Bounds on the magnetization curve of the spin-1 Heisenberg antiferromagnet on the line graph of the hyperkagome lattice, J = (1, 3/4, 1/2)

Spins 1 sit on the infinite line graph of the hyperkagome lattice (a site on each of its bonds, with two sites joined if those bonds meet). Its 3D cell has twelve sites (A1 to A12), and A7(0,0,−1) is A7 shifted by (0,0,−1) cells. Each cell's 36 bonds form three symmetry classes:
class 1, J₁ = 1: A1–A2, A1–A4, A2–A4, A3–A6, A3–A8, A5–A9, A5–A11, A6–A8, A7–A10, A7–A12, A9–A11, A10–A12 (making triangles)
class 2, J₂ = 3/4: A1–A3, A1–A7(0,0,−1), A2–A8, A2–A11, A3–A7, A4–A5, A4–A12(0,0,−1), A5–A12(0,−1,−1), A6–A9(−1,0,0), A6–A10, A8–A11(−1,0,0), A9–A10(0,−1,−1) (making chains)
class 3, J₃ = 1/2: A1–A8, A1–A12(0,0,−1), A2–A3, A2–A5, A3–A10, A4–A7(0,0,−1), A4–A11, A5–A10(0,−1,−1), A6–A7, A6–A11(−1,0,0), A8–A9(−1,0,0), A9–A12(0,−1,−1) (making chains)
H = Σ J Sᵢ·Sⱼ − h Σ Sᶻᵢ counts each bond once, with ħ = 1. Bound the ground-state energy per site e at every h ≥ 0, and the field h* at which all spins become polarized.

Decimal bounds and ranges are rounded outwards (lower ends down, upper ends up), the cone's coefficient of sin²θ up and its highest h down. Gaps come from the rounded bounds.

Let c₁, c₂, c₃ be the mean of ⟨S·S⟩ over each class, and m that of ⟨Sᶻ⟩. Then e = c₁ + (3/4)c₂ + (1/2)c₃ − hm. A piece with total spin T has Tᶻ ≤ T, so any rising line under its levels, plotted against T, is an operator inequality in Tᶻ. Averaged over the piece's symmetry copies, it holds for these means in any state. S₁, S₂, … are a piece's spins as listed, and a sum of spins shares its letter with its quantum number.

The bond A1–A2 has levels −2, −1, 1 at T = 0, 1, 2, so c₁ ≥ max[−2, 2m − 2, 4m − 3].
The bond A1–A3 likewise gives c₂ ≥ max[−2, 2m − 2, 4m − 3].
The bond A1–A8 likewise gives c₃ ≥ max[−2, 2m − 2, 4m − 3].
(a) On the tetrahedron {A1, A2, A3, A8}, T = S₁+S₂+S₃+S₄ gives S₁·S₂ + S₁·S₃ + S₁·S₄ + S₂·S₃ + S₂·S₄ + S₃·S₄ = (1/2)T(T+1) − 4. Its lowest level for each T is −4, −3, −1, 2, 6 at T = 0, 1, 2, 3, 4, and Tᶻ averages to 4m. So
  2c₁ + 2c₂ + 2c₃ ≥ max[−4, 4m − 4, 8m − 5, 12m − 7, 16m − 10].
(b) On the triangle {A1, A2, A4}, T = S₁+S₂+S₃ gives S₁·S₂ + S₁·S₃ + S₂·S₃ = (1/2)T(T+1) − 3. Its lowest level for each T is −3, −2, 0, 3 at T = 0, 1, 2, 3, and Tᶻ averages to 3m. So
  3c₁ ≥ max[−3, 3m − 3, 6m − 4, 9m − 6].

Minimizing e under these, with c₁ ≤ 1, c₂ ≤ 1, c₃ ≤ 1 and |m| ≤ 1, gives a broken line:
h | optimal c₁, c₂, c₃ | optimal m | e ≥
0 to 2 | −1, −2, 1 | 0 | −2
2 to 3 | −3/4, −3/2, 3/4 | 1/4 | −3/2 − (1/4)h
3 to 7/2 | −2/3, −4/3, 5/6 | 1/3 | −5/4 − (1/3)h
7/2 to 5 | −1/3, −1, 5/6 | 1/2 | −2/3 − (1/2)h
5 to 11/2 | 0, −1/3, 5/6 | 2/3 | 1/6 − (2/3)h
11/2 to 13/2 | 1/4, 0, 3/4 | 3/4 | 5/8 − (3/4)h
above 13/2 | 1, 1, 1 | 1 | 9/4 − h
As e is concave in h, and its slope is at least −1, only the corners need proof, each by a positive combination of the inequalities. For example:
  h = 0: e = (1/4)(−c₃) + (3/4)(c₁ + c₂ + c₃) + (1/4)c₁ ≥ −1/4 − 3/2 − 1/4 = −2
  h = 7/2: e = (1/4)(c₂ − 2m) + (1/2)(c₁ + c₂ + c₃ − 4m) + (1/2)(c₁ − 2m) ≥ −1/2 − 5/4 − 2/3 = −29/12
  h = 13/2: e = (1/4)(c₂ − 4m) + (1/2)(c₁ + c₂ + c₃ − 8m) + (1/2)(c₁ − 3m) ≥ −3/4 − 5/2 − 1 = −17/4

Trial states give upper bounds. In the cone state the spins have azimuth 0° at A1, 165° at A2, 165° at A3, 255° at A4, 75° at A5, 255° at A6, 345° at A7, 0° at A8, 240° at A9, 75° at A10, 345° at A11, 240° at A12, advancing by 165°, 195° and 165° per cell along the axes, and one polar angle θ. So e ≤ −0.9399 sin²θ + (9/4) cos²θ − h cos θ, which is least at cos θ ≈ 0.1567 h, up to 1.
State 1 has each class-1 triangle at its lowest level with T = Tᶻ = 0: c₁ = −1, c₂ = 0, c₃ = 0 and m = 0, so e ≤ −1.
State 2 has all spins up: c₁ = 1, c₂ = 1, c₃ = 1 and m = 1, so e ≤ 9/4 − h.

The pieces are added one at a time below. Gaps are relative to 1.000, the size of the trial energy at h = 0. The last column is what the inequalities allow once e is at most the trial energy, before that is rounded.
h | e ≥ from bonds | with (a) | with (b) | e ≤ | gap | m over its saturated value
0 | −4.500 | −2.250 | −2.000 | −1.000 (state 1) | 100% | ≤ 0.41
1 | −4.500 | −2.250 | −2.000 | −1.018 (cone) | 98% | ≤ 0.54
2 | −4.500 | −2.250 | −2.000 | −1.253 (cone) | 75% | ≤ 0.64
3 | −4.500 | −2.500 | −2.250 | −1.645 (cone) | 61% | ≤ 0.75
4 | −4.500 | −2.875 | −2.667 | −2.193 (cone) | 47% | 0.09 to 0.83
5 | −4.750 | −3.375 | −3.167 | −2.899 (cone) | 27% | 0.32 to 0.91
6 | −5.250 | −4.000 | −3.875 | −3.761 (cone) | 11% | 0.59 to 0.98

Above h = 13/2 the lower bound equals the polarized state's energy, so h* ≤ 13/2. The cone is lower than that state up to h = 6.379. Small tilts εu, with u = 2, −6, 0, 2, 0, −5, −2, 5, −5, 6, 5, −2 on A1, A2, A3, A4, A5, A6, A7, A8, A9, A10, A11, A12 and reversed with each step along the first axis, do better. As Σ(uᵢ − uⱼ)² is 556, 732 and 212 by class, they change a cell's energy by ε²/2 times hΣSᵢuᵢ² − ΣJSᵢSⱼ(uᵢ − uⱼ)² = 188h − 1211, which is negative for h < 1211/188. So 6.441 ≤ h* ≤ 6.500.